CO₃²⁹⁺ as a triangle with a tail: a two-sided bound from Temple's inequality, with the next level bounded by Sturmians

An electron moves around these fixed nuclei, with positions (x, y, z) in bohr:
  1: charge 6 at (0.05, 0, 0)
  2: charge 8 at (−0.158, 0.12, 0)
  3: charge 8 at (−0.158, −0.12, 0)
  4: charge 8 at (0.295, 0, 0)
E is the ground-state energy. In atomic units, without the constant repulsion between the nuclei, H = −∇²/2 + V, where V is the sum over the nuclei of −(charge)/(distance from the nucleus). Write Δ for ∇².
A variational calculation with many Gaussians gives E ≈ −121.79 (computed). It guides the search, but the proof does not rely on it. The task is to bound E from both sides, without a basis set. Proved bounds are rounded outwards at each step, and the window comes from the printed bounds.

Let E₁ be the next level among states that are even in y and z, as the lowest one is. On these states (H − E)(H − E₁) ≥ 0, as no level lies between. For a trial state with mean ⟨H⟩ < E₁ and variance σ² = ⟨H²⟩ − ⟨H⟩², that gives
  ⟨H⟩ − σ²/(E₁ − ⟨H⟩) ≤ E ≤ ⟨H⟩ (Temple's inequality).
E₁ may be replaced by a proved lower bound that is still above ⟨H⟩, but not by a variational estimate, which is too high. So first bound E₁ from below.

Let T = (k² − ∇²)/2. By the Birman–Schwinger principle, H has as many levels below −k²/2 as −kT⁻¹V has eigenvalues above k. For one nucleus of charge Z, that operator's eigenvalues are Z/n, and its eigenfunctions are the Sturmians of shell n, which are hydrogen-like orbitals that all have the exponent k. Keep the shells n ≤ N on each nucleus, and raise its other eigenvalues to Z/(N + 1). In the inner product ⟨f|T|g⟩, that gives
  −kT⁻¹V ≤ C + F,
where the number C is the sum of Z/(N + 1) over the nuclei, and F is the sum of Z(1/n − 1/(N + 1)) times the projection on each shell that is kept. F has finite rank, so its eigenvalues are those of a small matrix of the Sturmians' overlaps. These are polynomials times exponentials, such as (1 + kR) exp(−kR) for two 1s Sturmians a distance R apart. If C plus F's second largest eigenvalue on these states is at most k, then E₁ ≥ −k²/2. Each step tries one more shell on each group of nuclei, up to N = 3, and keeps the best if it gains enough. Here are the smallest such k, rounded up, as shells are added, where N is listed for the groups of nuclei {1}, {2, 3} and {4}:
  N | size of the matrix | C | k | F's two largest eigenvalues | −k²/2, rounded down
  1, 1, 1 | 3 | 15.000 | 19.1 | 4.296, 4.021 | −182.5
  2, 1, 1 | 5 | 14.000 | 18.2 | 4.660, 4.162 | −165.7
  1, 2, 1 | 6 | 12.333 | 16.5 | 6.169, 4.102 | −136.2 (kept)
  1, 1, 2 | 5 | 13.667 | 18.1 | 5.365, 4.365 | −163.9
  2, 2, 1 | 8 | 11.333 | 15.9 | 6.677, 4.480 | −126.5
  1, 3, 1 | 12 | 11.000 | 15.5 | 7.499, 4.462 | −120.2 (kept)
  1, 2, 2 | 8 | 11.000 | 16.4 | 6.217, 5.375 | −134.5
  2, 3, 1 | 14 | 10.000 | 15.1 | 8.091, 5.083 | −114.1 (kept)
  1, 3, 2 | 14 | 9.667 | 15.2 | 7.625, 5.532 | −115.6
  3, 3, 1 | 18 | 9.500 | 15 | 8.543, 5.472 | −112.5
  2, 3, 2 | 16 | 8.667 | 14.7 | 8.316, 5.940 | −108.1 (kept)
  3, 3, 2 | 20 | 8.167 | 14.5 | 8.830, 6.310 | −105.2 (kept)
  2, 3, 3 | 20 | 8.000 | 14.6 | 8.551, 6.492 | −106.6
  3, 3, 3 | 24 | 7.500 | 14.4 | 9.088, 6.840 | −103.7 (kept)
At k = 14.4, the condition was verified in interval arithmetic, which proves E₁ ≥ −103.7.

Terms that are alike share a coefficient, and are written as sums:
  Σ is over all the nuclei
  Σ_A is over nucleus 1
  Σ_B is over nuclei 2 and 3
  Σ_C is over nucleus 4
  Σ_K is over the pairs (1, 2) and (1, 3), 0.24 apart
  Σ_L is over the pair (1, 4), 0.25 apart
  Σ_M is over the pair (2, 3), 0.24 apart
  Σ_T is over the triple (1, 2, 3)
Inside a sum, a, b and d are the electron's distances from the first, second and third nucleus. So |∇a| = 1 and Δa = 2/a, and c = ∇a·∇b is the cosine of the angle between the directions to the two nuclei. Also r² = x² + y² + z².

Now take ψ = P, with P a combination of Slater-like functions, so that Hψ = VP − ΔP/2. The variance is the mean square of Hψ/ψ − ⟨H⟩, the deviation of the local energy. The tables of regions show where that is large, but do not steer the search. Each round scans a fixed list of functions, with exponents and constants sized from the variational calculation, skipping any that are nearly combinations of those in use. Of the candidates that do not raise ⟨H⟩ too far, it keeps the one that gives the least σ². The others shown are sampled afterwards, favouring a low σ² or ⟨H⟩ but leaving out near-ties with the one kept. These rounds are only computed, and the last state is then treated rigorously.

Using the computed E, draw an exponent at random near 0.9√(−2E), and round it. Start with equal orbitals on all the nuclei, P = Σ(exp(−14a)).
Then ⟨H⟩ ≈ −110.4 and σ² ≈ 4900. Temple's correction is about 4900/6.7 ≈ 730.

Round 1. The variance comes from these regions:
  region | probability | share of σ² | mean deviation there
  within 0.1 of nucleus 1 | 13% | 31% | 27
  within 0.1 of nucleus 2 or 3 | 24% | 35% | 23
  within 0.1 of nucleus 4 | 10% | 23% | 60
  in between | 52% | 11% | −28
  over 0.3 from every nucleus | 1% | under 0.5% | −18
Some of the candidates have these Laplacians:
  f = Σ_C(exp(−14a)/(0.2 + a)), Δf = Σ_C((−28/(a(0.2 + a)) + 196/(0.2 + a) − 2/(a(0.2 + a)²) + 28/(0.2 + a)² + 2/(0.2 + a)³) exp(−14a)).
  f = Σ_L((a − b)² exp(−7a − 7b)), Δf = Σ_L((4(a − b)/a − 14(a − b)²/a − 4(a − b)/b − 14(a − b)²/b + 4(1 − c) + 98(1 + c)(a − b)²) exp(−7a − 7b)).
  f = Σ_K((a + b)² exp(−7a − 7b)), Δf = Σ_K((4(a + b)/a − 14(a + b)²/a + 4(a + b)/b − 14(a + b)²/b + 4(1 + c) − 56(1 + c)(a + b) + 98(1 + c)(a + b)²) exp(−7a − 7b)).
  f = Σ_K(exp(−10a − 10b)), Δf = Σ_K((−20/a − 20/b + 200 + 200c) exp(−10a − 10b)).
  f = Σ_M((a + b) exp(−7a − 7b)), Δf = Σ_M((2/a + 2/b − 56 − 14a/b − 14b/a + 98a + 98b − 28c + 98ac + 98bc) exp(−7a − 7b)).
With the coefficients that minimize σ² for each of the 90 candidates, the results include:
  function | its coefficient | ⟨H⟩ | σ²
  Σ_C(exp(−14a)/(0.2 + a)) | −0.094 | −113.19 | 4330
  Σ_L((a − b)² exp(−7a − 7b)) | −47 | −112.26 | 3510
  Σ_T((a + b + d) exp(−4.7a − 4.7b − 4.7d)) | 25 | −120.50 | 226
  Σ_K((a + b)² exp(−7a − 7b)) | 27 | −115.20 | 570
  Σ_K(exp(−10a − 10b)) | 17 | −111.61 | 2770
  Σ_M((a + b) exp(−7a − 7b)) | 32 | −117.44 | 427
Keep Σ_T((a + b + d) exp(−4.7a − 4.7b − 4.7d)). Rounded, P = Σ(exp(−14a)) + 25 Σ_T((a + b + d) exp(−4.7a − 4.7b − 4.7d)).
Then ⟨H⟩ ≈ −120.5 and σ² ≈ 230. Temple's correction is about 230/17 ≈ 14.

Round 2. The variance comes from these regions:
  region | probability | share of σ² | mean deviation there
  within 0.1 of nucleus 1 | 10% | 9% | −4
  within 0.1 of nucleus 2 or 3 | 20% | 29% | −13
  within 0.1 of nucleus 4 | 1% | 27% | 25
  in between | 67% | 32% | 3
  over 0.3 from every nucleus | 2% | 3% | 16
Some of the candidates have these Laplacians:
  f = Σ_K(exp(−7a − 14b)), Δf = Σ_K((−14/a − 28/b + 245 + 196c) exp(−7a − 14b)).
  f = Σ_L(exp(−7a − 7b)/(a + b)), Δf = Σ_L((−14/(a(a + b)) − 14/(b(a + b)) + 98(1 + c)/(a + b) − 2/(a(a + b)²) − 2/(b(a + b)²) + 28(1 + c)/(a + b)² + 4(1 + c)/(a + b)³) exp(−7a − 7b)).
  f = Σ_M(ab exp(−7a − 7b)), Δf = Σ_M((2a/b + 2b/a − 14a(2 + c) − 14b(2 + c) + 2c + 98ab(1 + c)) exp(−7a − 7b)).
  f = Σ_B(a² exp(−14a)), Δf = Σ_B((6 − 84a + 196a²) exp(−14a)).
  f = Σ_K(exp(−14a)/(0.2 + b)), Δf = Σ_K((−28/(a(0.2 + b)) + 196/(0.2 + b) − 2/(b(0.2 + b)²) + 28c/(0.2 + b)² + 2/(0.2 + b)³) exp(−14a)).
With the coefficients that minimize σ² for each of the 89 candidates, the results include:
  function | its coefficient | ⟨H⟩ | σ²
  Σ_K(exp(−7a − 14b)) | 6.9 | −121.05 | 96.5
  Σ_L(exp(−7a − 7b)/(a + b)) | no gain (meaning under about 1%)
  Σ_M(ab exp(−7a − 7b)) | −220 | −121.28 | 87.8
  Σ_B(a² exp(−14a)) | −51 | −121.29 | 150
  Σ_K(exp(−14a)/(0.2 + b)) | −0.043 | −120.44 | 220
Keep Σ_M(ab exp(−7a − 7b)). Rounded, P = Σ(exp(−14a)) + 56 Σ_T((a + b + d) exp(−4.7a − 4.7b − 4.7d)) − 200 Σ_M(ab exp(−7a − 7b)).
Then ⟨H⟩ ≈ −121.3 and σ² ≈ 90. Temple's correction is about 90/18 ≈ 5.0.

Round 3. The variance comes from these regions:
  region | probability | share of σ² | mean deviation there
  within 0.1 of nucleus 1 | 11% | 6% | −5
  within 0.1 of nucleus 2 or 3 | 22% | 17% | −5
  within 0.1 of nucleus 4 | 1% | 21% | 6
  in between | 65% | 51% | 2
  over 0.3 from every nucleus | 1% | 5% | within ±0.5
Some of the candidates have these Laplacians:
  f = Σ_L((b² − a²) exp(−20b)), Δf = Σ_L((40a²/b − 120b − 400a² + 80ac + 400b²) exp(−20b)).
  f = Σ_C(a exp(−40a)), Δf = Σ_C((2/a − 160 + 1600a) exp(−40a)).
  f = Σ_L((b − a) exp(−14b)), Δf = Σ_L((−2/a + 2/b − 56 + 28a/b − 196a + 196b + 28c) exp(−14b)).
  f = x² exp(−20√(0.02 + r²)), Δf = (2 + 400r²x²/(0.02 + r²) + 20r²x²/((0.02 + r²)√(0.02 + r²)) − 140x²/√(0.02 + r²)) exp(−20√(0.02 + r²)).
  f = Σ_K((b − a) exp(−14b)), Δf = Σ_K((−2/a + 2/b − 56 + 28a/b − 196a + 196b + 28c) exp(−14b)).
With the coefficients that minimize σ² for each of the 88 candidates, the results include:
  function | its coefficient | ⟨H⟩ | σ²
  Σ_M((a + b) exp(−7a − 7b)) | 11 | −121.29 | 84.4
  Σ_L((b² − a²) exp(−20b)) | 6.7 | −121.42 | 59.9
  Σ_C(a exp(−40a)) | 3.6 | −121.29 | 84.2
  Σ_L((b − a) exp(−14b)) | 2.0 | −121.41 | 57.5
  x² exp(−20√(0.02 + r²)) | 500 | −121.44 | 69.6
  Σ_K((b − a) exp(−14b)) | −0.63 | −121.30 | 86.0
Keep Σ_L((b − a) exp(−14b)). Rounded, P = Σ(exp(−14a)) + 43 Σ_T((a + b + d) exp(−4.7a − 4.7b − 4.7d)) − 150 Σ_M(ab exp(−7a − 7b)) + 2 Σ_L((b − a) exp(−14b)).
Then ⟨H⟩ ≈ −121.4 and σ² ≈ 58. Temple's correction is about 58/18 ≈ 3.2.

Round 4. The variance comes from these regions:
  region | probability | share of σ² | mean deviation there
  within 0.1 of nucleus 1 | 11% | 10% | −2
  within 0.1 of nucleus 2 or 3 | 22% | 20% | −4
  within 0.1 of nucleus 4 | 1% | 2% | −10
  in between | 65% | 62% | 2
  over 0.3 from every nucleus | 1% | 6% | within ±0.5
Some of the candidates have these Laplacians:
  f = z² exp(−14√(0.05 + r²))/(0.05 + r²), Δf = (2/(0.05 + r²) − 98z²/((0.05 + r²)√(0.05 + r²)) − 14z²/(0.05 + r²)² + 196r²z²/(0.05 + r²)² + 70r²z²/((0.05 + r²)²√(0.05 + r²)) + 8r²z²/(0.05 + r²)³) exp(−14√(0.05 + r²)).
  f = Σ_M(exp(−2.8a − 11.2b) + exp(−11.2a − 2.8b)), Δf = Σ_M((−5.6/a − 22.4/b + 7.84(17 + 8c)) exp(−2.8a − 11.2b) + (−22.4/a − 5.6/b + 7.84(17 + 8c)) exp(−11.2a − 2.8b)).
  f = z² exp(−14√(0.02 + r²))/(0.02 + r²), Δf = (2/(0.02 + r²) − 98z²/((0.02 + r²)√(0.02 + r²)) − 14z²/(0.02 + r²)² + 196r²z²/(0.02 + r²)² + 70r²z²/((0.02 + r²)²√(0.02 + r²)) + 8r²z²/(0.02 + r²)³) exp(−14√(0.02 + r²)).
  f = exp(−14√(0.05 + r²)), Δf = (196r²/(0.05 + r²) + 14r²/((0.05 + r²)√(0.05 + r²)) − 42/√(0.05 + r²)) exp(−14√(0.05 + r²)).
With the coefficients that minimize σ² for each of the 87 candidates, the results include:
  function | its coefficient | ⟨H⟩ | σ²
  z² exp(−14√(0.05 + r²))/(0.05 + r²) | −18 | −121.54 | 40.9
  Σ_T(exp(−4.7a − 4.7b − 4.7d)) | 5.1 | −121.51 | 35.5
  Σ_C(a exp(−40a)) | no gain
  Σ_M(exp(−2.8a − 11.2b) + exp(−11.2a − 2.8b)) | 1.2 | −121.38 | 47.2
  z² exp(−14√(0.02 + r²))/(0.02 + r²) | −3.8 | −121.50 | 43.9
  exp(−14√(0.05 + r²)) | 3.2 | −121.42 | 56.8
Keep Σ_T(exp(−4.7a − 4.7b − 4.7d)). Rounded, P = Σ(exp(−14a)) + 30 Σ_T((a + b + d) exp(−4.7a − 4.7b − 4.7d)) − 100 Σ_M(ab exp(−7a − 7b)) + 2 Σ_L((b − a) exp(−14b)) + 5 Σ_T(exp(−4.7a − 4.7b − 4.7d)).
Then ⟨H⟩ ≈ −121.5 and σ² ≈ 36. Temple's correction is about 36/18 ≈ 2.0.

Round 5. The variance comes from these regions:
  region | probability | share of σ² | mean deviation there
  within 0.1 of nucleus 1 | 11% | 28% | within ±0.5
  within 0.1 of nucleus 2 or 3 | 23% | 15% | −3.6
  within 0.1 of nucleus 4 | 1% | 2% | −6
  in between | 64% | 51% | 1
  over 0.3 from every nucleus | 1% | 4% | −1
Some of the candidates have these Laplacians:
  f = Σ_L((a − b) exp(−14a)), Δf = Σ_L((2/a − 2/b − 56 + 28b/a + 196a − 196b + 28c) exp(−14a)).
  f = Σ_K(exp(−14b)/(0.5 + a)), Δf = Σ_K((−28/(b(0.5 + a)) + 196/(0.5 + a) − 2/(a(0.5 + a)²) + 28c/(0.5 + a)² + 2/(0.5 + a)³) exp(−14b)).
  f = Σ_L(ab exp(−10a − 10b)), Δf = Σ_L((2a/b + 2b/a − 20a(2 + c) − 20b(2 + c) + 2c + 200ab(1 + c)) exp(−10a − 10b)).
  f = Σ_A(exp(−14a)/(0.2 + a)), Δf = Σ_A((−28/(a(0.2 + a)) + 196/(0.2 + a) − 2/(a(0.2 + a)²) + 28/(0.2 + a)² + 2/(0.2 + a)³) exp(−14a)).
With the coefficients that minimize σ² for each of the 86 candidates, the results include:
  function | its coefficient | ⟨H⟩ | σ²
  Σ_L((a − b) exp(−14a)) | 1.4 | −121.66 | 15.5
  Σ_C(a exp(−40a)) | no gain
  Σ_K(exp(−14b)/(0.5 + a)) | 0.43 | −121.48 | 25.9
  Σ_L(ab exp(−10a − 10b)) | 130 | −121.67 | 18.3
  Σ_A(exp(−14a)/(0.2 + a)) | −0.064 | −121.63 | 19.5
Keep Σ_L((a − b) exp(−14a)). Rounded, P = Σ(exp(−14a)) + 16 Σ_T((a + b + d) exp(−4.7a − 4.7b − 4.7d)) − 40 Σ_M(ab exp(−7a − 7b)) + 2.2 Σ_L((b − a) exp(−14b)) + 6 Σ_T(exp(−4.7a − 4.7b − 4.7d)) + 1.4 Σ_L((a − b) exp(−14a)).
Then ⟨H⟩ ≈ −121.66 and σ² ≈ 16. Temple's correction is about 16/18 ≈ 0.89.
One more round still finds a gain, but only five rounds were planned, so stop here.

For the last state kept, integration with interval arithmetic on boxes, with separate bounds at the nuclei and far away, gives −121.695 ≤ ⟨H⟩ ≤ −121.617 and σ² ≤ 16.0. Temple's correction is at most 16.0/17.9 ≤ 0.894, which proves −122.589 ≤ E ≤ −121.617, a window of 0.97.